Stretching zero-point energy of dichloro(vinyl)borane

Consider the 7 bonds of dichloro(vinyl)borane (SMILES C=CB(Cl)Cl), with the dihedral Cl–B–C–C near 0°, leaving out all other motion: 1 is B–Cl (1.767 Å, a = 1.65 Å⁻¹); 2 is C–B (1.546 Å, a = 1.66 Å⁻¹); 3 is C–C (1.345 Å, a = 1.84 Å⁻¹); 4 is B–Cl (1.765 Å, a = 1.65 Å⁻¹); 5 is C–H (1.097 Å, a = 1.93 Å⁻¹); 6 is C–H (1.095 Å, a = 1.92 Å⁻¹); 7 is C–H (1.095 Å, a = 1.91 Å⁻¹). With Δrᵢ a bond's extension and aᵢ its Morse parameter, let xᵢ = aᵢΔrᵢ ∈ ℝ, pᵢ = −i∂/∂xᵢ and yᵢ = 1 − exp(−xᵢ). Wilson's kinetic matrix and B3LYP/def2-SVP force constants, rounded and without couplings under 0.4%, give symmetric matrices g and f. In cm⁻¹, H = p·gp + y·fy, with

p·gp = 5.48(p₁² + p₄²) + 8.09p₂² + 9.51p₃² + 67.5p₅² + 66.8p₆² + 66.1p₇² − 4.4p₁p₂ − 3.9p₁p₄ − 4.8p₂p₃ − 4.2(p₂p₄ + p₂p₅) − 4.7p₃p₅ − 5.3p₃p₆ − 5.1p₃p₇ − 4.6p₆p₇,
y·fy = 32500y₁² + 40200y₂² + 70300y₃² + 33200y₄² + 36900y₅² + 37900y₆² + 38500y₇² + 5500y₁y₂ − 810y₁y₃ + 7600y₁y₄ + 4800y₂y₃ + 4600y₂y₄ − 430y₂y₇ + 1100y₃y₅ + 1000y₃y₆ + 1300y₃y₇.

Bound its lowest eigenvalue E. All claims are about this model, not about experiment.

Bounds, including any figure marked "at least", are rounded outwards (lower ones down, upper ones up); within lower bounds, ε and d·η/2 are rounded up. The percentages below come from the printed numbers.

Uncoupled, each bond would be a Morse oscillator with energy √(gᵢᵢfᵢᵢ) − gᵢᵢ/4, in all 420.649 + 568.256 + 815.273 + 425.170 + 1561.336 + 1574.438 + 1578.734 = 6943.856. Since |2gᵢⱼpᵢpⱼ| ≤ ε(gᵢᵢpᵢ² + gⱼⱼpⱼ²) for ε = |gᵢⱼ|/√(gᵢᵢgⱼⱼ), and likewise for f, paying for the cross terms leaves the shares (0.313, −0.011, 0.425, 0.328, 0.817, 0.859, 0.863) of the gᵢᵢ and (0.798, 0.808, 0.911, 0.821, 0.989, 0.99, 0.981) of the fᵢᵢ. With a share that is negative, this way of separating the bonds gives no useful bound.

Completing a square with any vector field F(x) gives p·gp ≥ div F − F·g⁻¹F. Take F = N(y − η) for a matrix N with diagonal d, so that div F = Σdᵢ(1 − yᵢ), and put η = f⁻¹d/2. What remains is a quadratic form, and

E ≥ tr N − d·η/2 whenever f − Nᵀg⁻¹N ⪰ 0.

For N = diag(216.7, 240.9, 519.6, 223.8, 1442.9, 1488.6, 1494.9) that matrix has the pivots 18900, 27100, 34800, 16200, 3030, 2900, 4.71, and E ≥ 5627.4 − 44.90. The choice N = √(gf) makes the matrix vanish. Its trace is half the sum of the harmonic frequencies 542.7, 929.1, 1126.5, 1638.3, 3137.4, 3162.1, 3241.2, which before their rounding is at least 6888.62. It has d = (391.59, 536.26, 802.85, 397.96, 1576.59, 1589.62, 1593.75) and η = (0.00501, 0.00585, 0.00503, 0.00502, 0.0213, 0.0209, 0.0206), whose unrounded values give d·η/2 ≤ 55.42.

From above, take the product of exp(−bᵢ(1 − mᵢ)xᵢ + bᵢyᵢ), with b = (77.01, 70.49, 85.98, 77.84, 23.38, 23.82, 24.13) and means ⟨y⟩ = m = (0.0054, 0.00622, 0.00513, 0.00537, 0.0213, 0.0209, 0.0207). Its energy is 3444.32 (kinetic) + 3444.58 (variances) + 56.10 (m·fm). Ritz's method multiplies it by polynomials in y. Each distance below is to the best opposite bound, 6833.20 or 6833.59, relative to the anharmonic correction 55.42.

method | bound | distance | time
N diagonal | ≥ 5582.50 | 2260% | 30 ms
N on bonds that meet (25 entries) | ≥ 6807.5 | 47% | 70 ms
N full (49 entries) | ≥ 6833.20 | 0.70% | 40 ms
degree 0 (1 function) | ≤ 6945.0 | 202% | 50 ms
degree 2 (36 functions) | ≤ 6847.4 | 26% | 50 ms
degree 4 (330 functions) | ≤ 6835.6 | 4.3% | 60 ms
degree 6 (1716 functions) | ≤ 6833.86 | 1.2% | 100 ms
degree 8 (6435 functions) | ≤ 6833.59 | 0.70% | 400 ms

So 6833.20 ≤ E ≤ 6833.59 for dichloro(vinyl)borane, and the uncoupled value is too high by at least 110.

Forcing some entries of N to zero, and maximizing its trace again, shows what the 5 kinds of pair with the largest |NᵢⱼNⱼᵢ| are worth; the loss is the fall in the lower bound. Couplings are relative to the geometric mean of the diagonal, and the correlation of the y's is the Ritz state's.

pairs | bonds | in g | in f | correlation | loss
(2,3) | C–B, C–C | −0.274 | 0.045 | −0.167 | 140
(2,4) | C–B, B–Cl | −0.315 | 0.063 | −0.206 | 150
(1,2) | B–Cl, C–B | −0.330 | 0.076 | −0.222 | 140
(1,4) | B–Cl, B–Cl | −0.356 | 0.116 | −0.265 | 130
(3,6) | C–C, C–H | −0.105 | 0.010 | −0.055 | 96

For other masses, recalculate the full N, and the Ritz value at degree 8 with b and m adapted to the new g. A deuteron on bond 5 makes g₅₅ = 36.37 and 6417.05 ≤ E ≤ 6417.45. A deuteron on bond 6 makes g₆₆ = 35.99 and 6415.00 ≤ E ≤ 6415.39. A deuteron on bond 7 makes g₇₇ = 35.61 and 6413.89 ≤ E ≤ 6414.29. In this model deuterium therefore prefers bond 7 (C–H), by at least 0.71 cm⁻¹.

Gaps and ratios use the printed bounds unless stated. Intermediate decimals and uncertified values are each rounded from full precision. The final lower bound is that of the full N, kept to eight decimals.